From DG towards DQG, one inequality at a time: the 1-hydroxyallyl radical (H₂CCHCHOH) with C3–O at 2.7 Å, (5e, 5o)

The model geometry is planar Cs, with these bond lengths in Å: C1–C2 1.37; C2–C3 1.38; C3–O 1.35; C1–H1 1.07; C1–H2 1.07; C2–H3 1.09; C3–H4 1.08; O–H5 0.97. Angles: C3–C2–C1 125°, O–C3–C2 125°, H3–C2–C1 118°, H1–C1–C2 121°, H2–C1–C2 121°, H4–C3–C2 123°, H5–O–C3 110°. Dihedrals: O–C3–C2–C1 180°, C3–C2–C1–H1 0°, H5–O–C3–C2 0°. From there C3–O is set to 2.7 Å, the pieces moving rigidly. H is the Coulomb Hamiltonian of 5 electrons in the 5 natural orbitals of a ²A″ CASSCF/6-31G solution, with 13 inner orbitals (12 a′, 1 a″) kept full. This finite model is defined by its integrals in double precision, and its lower bounds say nothing about the continuum.

Orbitals (Cs labels; main atomic weights):
1 (a″): π(C–C); C2 2p 50%, C1 2p 30%
2 (a′): σ(C3–O); O 2p 54%, C3 2p 35%
3 (a″): nonbonding π; C3 2p 59%, C1 2p 40%
4 (a′): σ*(C3–O); O 2p 46%, C3 2p 40%
5 (a″): π*(C–C); C2 2p 50%, C1 2p 29%

The determinant Φ with occupations |22100⟩ and unpaired spins up lies at −190.9568 hartree. E is H's lowest doublet eigenvalue, in millihartree (mEh) from there, and −E will be called the correlation energy. Starting from the DG lower bound, how much does each short violated inequality of type Q buy?

Energy bounds are rounded outwards (lower ones down, upper ones up). The gaps and percentages that follow come from the printed numbers.

⟨H⟩ is linear in the one- and two-electron density matrices (the moments), so its minimum under conditions that every state obeys is a lower bound, here certified in interval arithmetic. The minimizing moments are called the optimum. With annihilators a, occupations n = a†a and their total N, ⟨B†B⟩ ≥ 0 for any linear combination B of monomials aa (D), a†a† (Q) or a†a (G). With S_z = S = 1/2, the sum rules are ⟨X(N↑ − 3)⟩ = ⟨X(N↓ − 2)⟩ = ⟨XS₊⟩ = 0 for X = 1 or a†a.

Full CI (39 ²A″ functions) gives a state Ψ with the leading weights |22100⟩ 0.535, |20120⟩ 0.240, |21110⟩ 0.141, |12101⟩ 0.034, |10121⟩ 0.016, |02102⟩ 0.013 and occupations 1.894, 1.320, 1.000, 0.680, 0.106. With such a weight, Φ may lie well above the Hartree–Fock determinant, which would make relative gaps look smaller. Ψ proves E ≤ −215.41 and is numerically exact, so a lower bound's gap to that is its own slack. DG gives E ≥ −224.30, a gap of 4.1% of the correlation energy, and DQG gives E ≥ −219.04 (1.7%, in 0.08 s). Each step below finds a few monomials that expose a violation in the last optimum, imposes the condition on all their combinations (a small block of its matrix), and minimizes again. Progress is given as a share of the way from DG to DQG. Moments are uncertified, and those of the DG optimum include the occupations 1.863, 1.355, 0.923, 0.753, 0.106.

Step 1. The optimum violates Q on orbitals 2 [σ(C3–O)] and 4 [σ*(C3–O)]. Take B₁ = a†₄↑a†₄↓ and B₂ = a†₂↓a†₄↑.
rounded mean of | Ψ | DG
B₁†B₁ = (1−n₄↑)(1−n₄↓) = 1 − n₄↑ − n₄↓ + n₄↑n₄↓ | 0.582 | 0.513
B₂†B₂ = (1−n₂↓)(1−n₄↑) = 1 − n₂↓ − n₄↑ + n₂↓n₄↑ | 0.026 | −0.004
B₁†B₂ = (1 − n₄↑)a†₂↓a₄↓ | 0.121 | 0.111
The last column's −0.004 for B₂ is already impossible, and the cross term makes it worse. For B = B₁ − 3B₂, ⟨B†B⟩ = 0.513 − 9×0.004 − 6×0.111 = −0.189, against 0.090 in Ψ. Then E ≥ −222.97, up by 1.33, and 25% of the way.

Step 2. The optimum violates Q on orbitals 2 [σ(C3–O)] and 4 [σ*(C3–O)]. Take B₁ = a†₄↑a†₄↓ and B₂ = a†₂↑a†₂↓.
rounded mean of | Ψ | after step 1
B₁†B₁ = (1−n₄↑)(1−n₄↓) = 1 − n₄↑ − n₄↓ + n₄↑n₄↓ | 0.582 | 0.520
B₂†B₂ = (1−n₂↑)(1−n₂↓) = 1 − n₂↑ − n₂↓ + n₂↑n₂↓ | 0.262 | 0.231
B₁†B₂ = a₄↓a₄↑a†₂↑a†₂↓ = a†₂↑a†₂↓a₄↓a₄↑ | −0.390 | −0.363
In the last column the cross term's size exceeds the Cauchy–Schwarz limit √(0.520×0.231) = 0.347. For B = 2B₁ + 3B₂, ⟨B†B⟩ = 4×0.520 + 9×0.231 − 12×0.363 = −0.197, against 0.006 in Ψ. Then E ≥ −221.67, up by 1.30, and 50% of the way.

Step 3. The optimum violates Q on orbitals 2 [σ(C3–O)] and 4 [σ*(C3–O)]. Take B₁ = a†₄↑a†₄↓, B₂ = a†₂↑a†₂↓ and B₃ = a†₂↓a†₄↑.
rounded mean of | Ψ | after step 2
B₁†B₁ = (1−n₄↑)(1−n₄↓) = 1 − n₄↑ − n₄↓ + n₄↑n₄↓ | 0.582 | 0.544
B₂†B₂ = (1−n₂↑)(1−n₂↓) = 1 − n₂↑ − n₂↓ + n₂↑n₂↓ | 0.262 | 0.245
B₃†B₃ = (1−n₂↓)(1−n₄↑) = 1 − n₂↓ − n₄↑ + n₂↓n₄↑ | 0.026 | 0.020
B₁†B₂ = a₄↓a₄↑a†₂↑a†₂↓ = a†₂↑a†₂↓a₄↓a₄↑ | −0.390 | −0.365
B₁†B₃ = (1 − n₄↑)a†₂↓a₄↓ | 0.121 | 0.104
B₂†B₃ = (1 − n₂↓)a†₄↑a₂↑ | −0.081 | −0.046
For B = B₁ + B₂ − B₃, the last column gives ⟨B†B⟩ = 0.544 + 0.245 + 0.020 − 2×0.365 − 2×0.104 + 2×0.046 = −0.037, against 0.010 in Ψ. Then E ≥ −220.32, up by 1.35, and 76% of the way.

Step 4. The optimum violates Q on orbitals 1 [π(C–C)], 3 [nonbonding π] and 5 [π*(C–C)]. Take B₁ = a†₅↑a†₅↓, B₂ = a†₁↑a†₁↓ and B₃ = a†₃↑a†₃↓.
rounded mean of | Ψ | after step 3
B₁†B₁ = (1−n₅↑)(1−n₅↓) = 1 − n₅↑ − n₅↓ + n₅↑n₅↓ | 0.917 | 0.921
B₂†B₂ = (1−n₁↑)(1−n₁↓) = 1 − n₁↑ − n₁↓ + n₁↑n₁↓ | 0.023 | 0.033
B₃†B₃ = (1−n₃↑)(1−n₃↓) = 1 − n₃↑ − n₃↓ + n₃↑n₃↓ | 0.001 | 0.016
B₁†B₂ = a₅↓a₅↑a†₁↑a†₁↓ = a†₁↑a†₁↓a₅↓a₅↑ | −0.142 | −0.171
B₁†B₃ = a₅↓a₅↑a†₃↑a†₃↓ = a†₃↑a†₃↓a₅↓a₅↑ | 0.000 | 0.004
B₂†B₃ = a₁↓a₁↑a†₃↑a†₃↓ = a†₃↑a†₃↓a₁↓a₁↑ | 0.000 | −0.022
For B = B₁ + 4B₂ + 3B₃, the last column gives ⟨B†B⟩ = 0.921 + 16×0.033 + 9×0.016 − 8×0.171 + 6×0.004 − 24×0.022 = −0.279, against 0.158 in Ψ. Then E ≥ −220.10, up by 0.22, and 80% of the way.

Step 5. The optimum violates Q on orbitals 2 [σ(C3–O)] and 4 [σ*(C3–O)]. Take B₁ = a†₂↑a†₄↓ and B₂ = a†₂↓a†₄↑.
rounded mean of | Ψ | after step 4
B₁†B₁ = (1−n₂↑)(1−n₄↓) = 1 − n₂↑ − n₄↓ + n₂↑n₄↓ | 0.026 | 0.021
B₂†B₂ = (1−n₂↓)(1−n₄↑) = 1 − n₂↓ − n₄↑ + n₂↓n₄↑ | 0.026 | 0.017
B₁†B₂ = a₄↓a₂↑a†₂↓a†₄↑ = a†₂↓a†₄↑a₄↓a₂↑ | 0.026 | 0.025
In the last column the cross term's size exceeds the Cauchy–Schwarz limit √(0.021×0.017) = 0.019. For B = B₁ − B₂, ⟨B†B⟩ = 0.021 + 0.017 − 2×0.025 = −0.012, against 0.000 in Ψ. Then E ≥ −219.72, up by 0.38, and 87% of the way.

Step 6. The optimum violates Q on orbitals 1 [π(C–C)], 2 [σ(C3–O)] and 4 [σ*(C3–O)]. Take B₁ = a†₄↑a†₄↓, B₂ = a†₂↑a†₂↓ and B₃ = a†₁↑a†₁↓.
rounded mean of | Ψ | after step 5
B₁†B₁ = (1−n₄↑)(1−n₄↓) = 1 − n₄↑ − n₄↓ + n₄↑n₄↓ | 0.582 | 0.579
B₂†B₂ = (1−n₂↑)(1−n₂↓) = 1 − n₂↑ − n₂↓ + n₂↑n₂↓ | 0.262 | 0.255
B₃†B₃ = (1−n₁↑)(1−n₁↓) = 1 − n₁↑ − n₁↓ + n₁↑n₁↓ | 0.023 | 0.034
B₁†B₂ = a₄↓a₄↑a†₂↑a†₂↓ = a†₂↑a†₂↓a₄↓a₄↑ | −0.390 | −0.384
B₁†B₃ = a₄↓a₄↑a†₁↑a†₁↓ = a†₁↑a†₁↓a₄↓a₄↑ | −0.002 | −0.038
B₂†B₃ = a₂↓a₂↑a†₁↑a†₁↓ = a†₁↑a†₁↓a₂↓a₂↑ | 0.001 | −0.001
For B = 2B₁ + 3B₂ + 2B₃, the last column gives ⟨B†B⟩ = 4×0.579 + 9×0.255 + 4×0.034 − 12×0.384 − 8×0.038 − 12×0.001 = −0.177, against 0.094 in Ψ. Then E ≥ −219.67, up by 0.05, and 88% of the way.

Step 7. The optimum violates Q on orbitals 1 [π(C–C)], 2 [σ(C3–O)], 4 [σ*(C3–O)] and 5 [π*(C–C)]. Take B₁ = a†₅↑a†₅↓, B₂ = a†₁↑a†₁↓ and B₃ = a†₂↓a†₄↑.
rounded mean of | Ψ | after step 6
B₁†B₁ = (1−n₅↑)(1−n₅↓) = 1 − n₅↑ − n₅↓ + n₅↑n₅↓ | 0.9168 | 0.9192
B₂†B₂ = (1−n₁↑)(1−n₁↓) = 1 − n₁↑ − n₁↓ + n₁↑n₁↓ | 0.0226 | 0.0337
B₃†B₃ = (1−n₂↓)(1−n₄↑) = 1 − n₂↓ − n₄↑ + n₂↓n₄↑ | 0.0259 | 0.0201
B₁†B₂ = a₅↓a₅↑a†₁↑a†₁↓ = a†₁↑a†₁↓a₅↓a₅↑ | −0.1419 | −0.1686
B₁†B₃ = a₅↓a₅↑a†₂↓a†₄↑ = a†₂↓a†₄↑a₅↓a₅↑ | −0.0001 | 0.0033
B₂†B₃ = a₁↓a₁↑a†₂↓a†₄↑ = a†₂↓a†₄↑a₁↓a₁↑ | −0.0003 | −0.0137
For B = B₁ + 5B₂ + 3B₃, the last column gives ⟨B†B⟩ = 0.9192 + 25×0.0337 + 9×0.0201 − 10×0.1686 + 6×0.0033 − 30×0.0137 = −0.1346, against 0.2863 in Ψ. Then E ≥ −219.66, up by 0.01, and 88% of the way.

Step 8. The optimum violates Q on orbitals 1 [π(C–C)], 2 [σ(C3–O)], 3 [nonbonding π], 4 [σ*(C3–O)] and 5 [π*(C–C)]. Take B₁ = a†₃↓a†₅↑, B₂ = a†₁↓a†₃↑ and B₃ = a†₂↓a†₄↑.
rounded mean of | Ψ | after step 7
B₁†B₁ = (1−n₃↓)(1−n₅↑) = 1 − n₃↓ − n₅↑ + n₃↓n₅↑ | 0.8371 | 0.8275
B₂†B₂ = (1−n₁↓)(1−n₃↑) = 1 − n₁↓ − n₃↑ + n₁↓n₃↑ | 0.0366 | 0.0402
B₃†B₃ = (1−n₂↓)(1−n₄↑) = 1 − n₂↓ − n₄↑ + n₂↓n₄↑ | 0.0259 | 0.0201
B₁†B₂ = a₅↑a₃↓a†₁↓a†₃↑ = a†₁↓a†₃↑a₅↑a₃↓ | −0.1690 | −0.1674
B₁†B₃ = a₅↑a₃↓a†₂↓a†₄↑ = a†₂↓a†₄↑a₅↑a₃↓ | 0.0001 | −0.0006
B₂†B₃ = a₃↑a₁↓a†₂↓a†₄↑ = a†₂↓a†₄↑a₃↑a₁↓ | 0.0005 | 0.0164
For B = B₁ + 4B₂ − 3B₃, the last column gives ⟨B†B⟩ = 0.8275 + 16×0.0402 + 9×0.0201 − 8×0.1674 + 6×0.0006 − 24×0.0164 = −0.0776, against 0.2912 in Ψ. Then E ≥ −219.66, with no visible gain.

Step 9. The optimum violates Q on orbitals 1 [π(C–C)], 2 [σ(C3–O)], 3 [nonbonding π], 4 [σ*(C3–O)] and 5 [π*(C–C)]. Take B₁ = a†₃↑a†₅↑, B₂ = a†₁↑a†₃↑ and B₃ = a†₂↑a†₄↑.
rounded mean of | Ψ | after step 8
B₁†B₁ = (1−n₃↑)(1−n₅↑) = 1 − n₃↑ − n₅↑ + n₃↑n₅↑ | 0.0946 | 0.1092
B₂†B₂ = (1−n₁↑)(1−n₃↑) = 1 − n₁↑ − n₃↑ + n₁↑n₃↑ | 0.0029 | 0.0109
B₃†B₃ = (1−n₂↑)(1−n₄↑) = 1 − n₂↑ − n₄↑ + n₂↑n₄↑ | 0.0010 | 0.0014
B₁†B₂ = (1 − n₃↑)a†₁↑a₅↑ | −0.0070 | −0.0087
B₁†B₃ = a₅↑a₃↑a†₂↑a†₄↑ = a†₂↑a†₄↑a₅↑a₃↑ | 0.0004 | 0.0153
B₂†B₃ = a₃↑a₁↑a†₂↑a†₄↑ = a†₂↑a†₄↑a₃↑a₁↑ | 0.0000 | 0.0050
For B = B₁ + 2B₂ − 4B₃, the last column gives ⟨B†B⟩ = 0.1092 + 4×0.0109 + 16×0.0014 − 4×0.0087 − 8×0.0153 − 16×0.0050 = −0.0620, against 0.0910 in Ψ. Then E ≥ −219.66, with no visible gain.

Step 10. The optimum violates Q on orbitals 1 [π(C–C)], 2 [σ(C3–O)] and 4 [σ*(C3–O)]. Take B₁ = a†₁↑a†₁↓, B₂ = a†₂↑a†₄↓ and B₃ = a†₂↓a†₄↑.
rounded mean of | Ψ | after step 9
B₁†B₁ = (1−n₁↑)(1−n₁↓) = 1 − n₁↑ − n₁↓ + n₁↑n₁↓ | 0.0226 | 0.0338
B₂†B₂ = (1−n₂↑)(1−n₄↓) = 1 − n₂↑ − n₄↓ + n₂↑n₄↓ | 0.0264 | 0.0216
B₃†B₃ = (1−n₂↓)(1−n₄↑) = 1 − n₂↓ − n₄↑ + n₂↓n₄↑ | 0.0259 | 0.0201
B₁†B₂ = a₁↓a₁↑a†₂↑a†₄↓ = a†₂↑a†₄↓a₁↓a₁↑ | −0.0003 | 0.0067
B₁†B₃ = a₁↓a₁↑a†₂↓a†₄↑ = a†₂↓a†₄↑a₁↓a₁↑ | −0.0003 | −0.0080
B₂†B₃ = a₄↓a₂↑a†₂↓a†₄↑ = a†₂↓a†₄↑a₄↓a₂↑ | 0.0259 | 0.0209
For B = B₁ − 2B₂ + 2B₃, the last column gives ⟨B†B⟩ = 0.0338 + 4×0.0216 + 4×0.0201 − 4×0.0067 − 4×0.0080 − 8×0.0209 = −0.0254, against 0.0246 in Ψ. Then E ≥ −219.64, up by 0.02, and 89% of the way.

Some later steps, taken in the same way:
step | type | the block's lowest eigenvalue | E ≥ | of the way | gap over −E
15 | Q | −0.00097 | −219.55 | 90% | 1.9%
20 | Q | −0.00011 | −219.52 | 91% | 1.9%
21 | Q | −0.000034 | −219.52 | 91% | 1.9%

At step 10, withdrawing the block of step 1, 2, 3, 4, 5, 6, 7, 8, 9 or 10 would cost under 0.01, under 0.01, 1.30, 0.26, under 0.01, 0.05, under 0.01, 0.01, 0.01 or 0.02 mEh. After step 21 the search finds nothing more to add. After step 21, the whole matrix still has an eigenvalue of −0.010 in Q.